Exactly solvable pieces for the spin-5/2 Heisenberg model on a 1/4-depleted triangular lattice, J = (1, 1/3, −1/2)

Spins 5/2 sit on an infinite triangular lattice with 1/4 of its sites removed. Its 2D cell has three sites (A1, A2, B), and B(1,0) is B shifted by (1,0) cells. Each cell's six bonds form three symmetry classes:
class 1, J₁ = 1: A1–B, A1–B(1,0), A2–B, A2–B(1,0) (making one-dimensional strands)
class 2, J₂ = 1/3: A1–A2(0,−1) (making dimers)
class 3, J₃ = −1/2: A1–A2 (making dimers)
H = Σ J Sᵢ·Sⱼ counts each bond once, with ħ = 1. Bound the ground-state energy per site, e.

Decimal bounds are rounded outwards (lower ones down, upper ones up). Gaps and percentages come from the printed numbers.

Let cₖ be the mean of ⟨S·S⟩ over class k. The classes have 4/3, 1/3 and 1/3 bonds per site, so e = (4/3)c₁ + (1/9)c₂ − (1/6)c₃. An operator inequality on a small piece, averaged over its symmetry copies, constrains c₁, c₂ and c₃ in any state. Minimizing e under such constraints gives a lower bound. A piece's sites are numbered as listed, and a sum of spins shares its letter with its quantum number.

Single bonds allow −35/4 ≤ c₁, c₂, c₃ ≤ 25/4, so e ≥ −985/72, with the optimum c = (−35/4, −35/4, 25/4).

Stars.
(a) On the three-arm star {A1, B, A2(0,−1), B(1,0)}, K = S₂+S₃+S₄ and T = S₁+K give S₁·K = (1/2)T(T+1) − (1/2)K(K+1) − 35/8, with minimum −85/4 at (K, T) = (15/2, 5) (next −75/4 at (13/2, 4), then −65/4 at (11/2, 3)). Its bonds 1–2, 1–4 (class 1) and 1–3 (class 2) give 2c₁ + c₂ ≥ −85/4, which the last optimum's −105/4 violates.
(b) On the four-arm star {B, A1, A2, A1(−1,0), A2(−1,0)}, K = S₂+S₃+S₄+S₅ and T = S₁+K give S₁·K = (1/2)T(T+1) − (1/2)K(K+1) − 35/8, with minimum −55/2 at (K, T) = (10, 15/2) (next −25 at (9, 13/2), then −45/2 at (8, 11/2)). Its four bonds of class 1 give 4c₁ ≥ −55/2, which the last optimum's −35 violates.
By c₃ ≤ 25/4, (a) and (b), e = (1/6)(−c₃) + (1/9)(2c₁ + c₂) + (5/18)(4c₁) ≥ −25/24 − 85/36 − 275/36 = −265/24, now at c = (−55/8, −15/2, 25/4).

Simplices gain nothing, as c = (−55/8, −15/2, 25/4) still satisfies the one inequality kept for these pieces: 2c₁ + c₃ ≥ −51/4, from equal weights on the triangle {A1, A2, B}.

Complete multipartite pieces.
(c) On the square {A1, A2, B, B(1,0)} (opposite corners first), K = S₁+S₂, L = S₃+S₄ and T = K+L give K·L = (1/2)T(T+1) − (1/2)L(L+1) − (1/2)K(K+1), with minimum −30 at (K, L, T) = (5, 5, 0) (next −29 at (5, 5, 1)). Its four bonds of class 1 give 4c₁ ≥ −30, which the last optimum's −55/2 satisfies.
They gain nothing, as c = (−55/8, −15/2, 25/4) still satisfies the one inequality kept for these pieces.

Pieces with weighted inner bonds gain nothing, as c = (−55/8, −15/2, 25/4) still satisfies all 81 inequalities kept for these pieces, which aren't listed here.

Trial states give upper bounds.
Put B down and A1 and A2 up, reversing with each step along the second axis. Then 4 of 4, 1 of 1 and 0 of 1 bonds are antiparallel, so c = (−25/4, −25/4, 25/4) and e ≤ −725/72 < −10.0694.
On each antiparallel bond of class 1, with i up and j down, now apply exp(−2iθ SˣᵢSʸⱼ), and write s = sin θ, u = cos θ. These gates commute, and a partner of spin S shortens a site's mean spin by u^(2S). Summing 2S over a site's partners gives m = 10 (A1, A2) and 20 (B). With g = uᵐ⁻¹, a gated bond's ⟨S·S⟩ is multiplied by gᵢgⱼ + s(gᵢ + gⱼ), and any other's by u^(2S) for each partner that its ends don't share:
  c₁ = −(25/4)u²⁸ − (25/4)su⁹ − (25/4)su¹⁹
  c₂ = −(25/4)u²⁰
  c₃ = 25/4
At s = 0.07, c ≈ (−6.6801, −5.9504, 6.25) and e ≤ −10.6096.

Each row keeps the pieces above it, except in the last column. Gaps run from the exact fractions above to the −10.6096 of the gated state, relative to its magnitude.
pieces added | inequalities kept for these pieces (the strongest for each left side) | e ≥ | gap | e ≥ from these and single bonds
single bonds | 6 | −13.6806 | 29% | −13.6806
stars | 8 | −11.0417 | 4.1% | −11.0417
simplices | 1 | −11.0417 | 4.1% | −13.6806
complete multipartite pieces | 1 | −11.0417 | 4.1% | −12.0139
pieces with weighted inner bonds | 81 | −11.0417 | 4.1% | −11.1409
The last column also rests on:
  8c₁ + 2c₃ ≥ −85/2, from weights 2 (1–2, 1–3, 1–4, 1–5) and 1 (2–3, 4–5) on the bow tie {B, A1, A2, A1(−1,0), A2(−1,0)}
  24c₁ + 7c₂ + 7c₃ ≥ −180, from weights 7 (1–2, 1–3, 1–4, 1–5) and 5 (3–4, 3–5) on the 5-site piece {A1, A2(0,−1), A2, B, B(1,0)}
  for complete multipartite pieces, e = (1/9)c₂ + (1/6)(−c₃) + (1/3)(4c₁) ≥ −35/36 − 25/24 − 10 = −865/72
  for pieces with weighted inner bonds, e = (65/126)(−c₃) + (5/42)(8c₁ + 2c₃) + (1/63)(24c₁ + 7c₂ + 7c₃) ≥ −1625/504 − 425/84 − 20/7 = −5615/504
Of the inequalities kept in all rows together, 85 aren't printed above, as no bound in the table needs them.

So −11.0417 ≤ e ≤ −10.6096. The gated state leaves slack 0 in c₃ ≤ 25/4, 1.9394 in (a) and 0.7796 in (b). Multiplied by 1/6, 1/9 and 5/18, that is 0%, 50% and 50% of the gap of 0.4321. With e ≤ −10.6096, single bonds and the lettered inequalities force −6.875 ≤ c₁ ≤ −6.486; −8.278 ≤ c₂ ≤ −3.611; c₃ ≥ 3.657. Separable pairs have c₁ ≥ −25/4, so there are entangled bonds in class 1.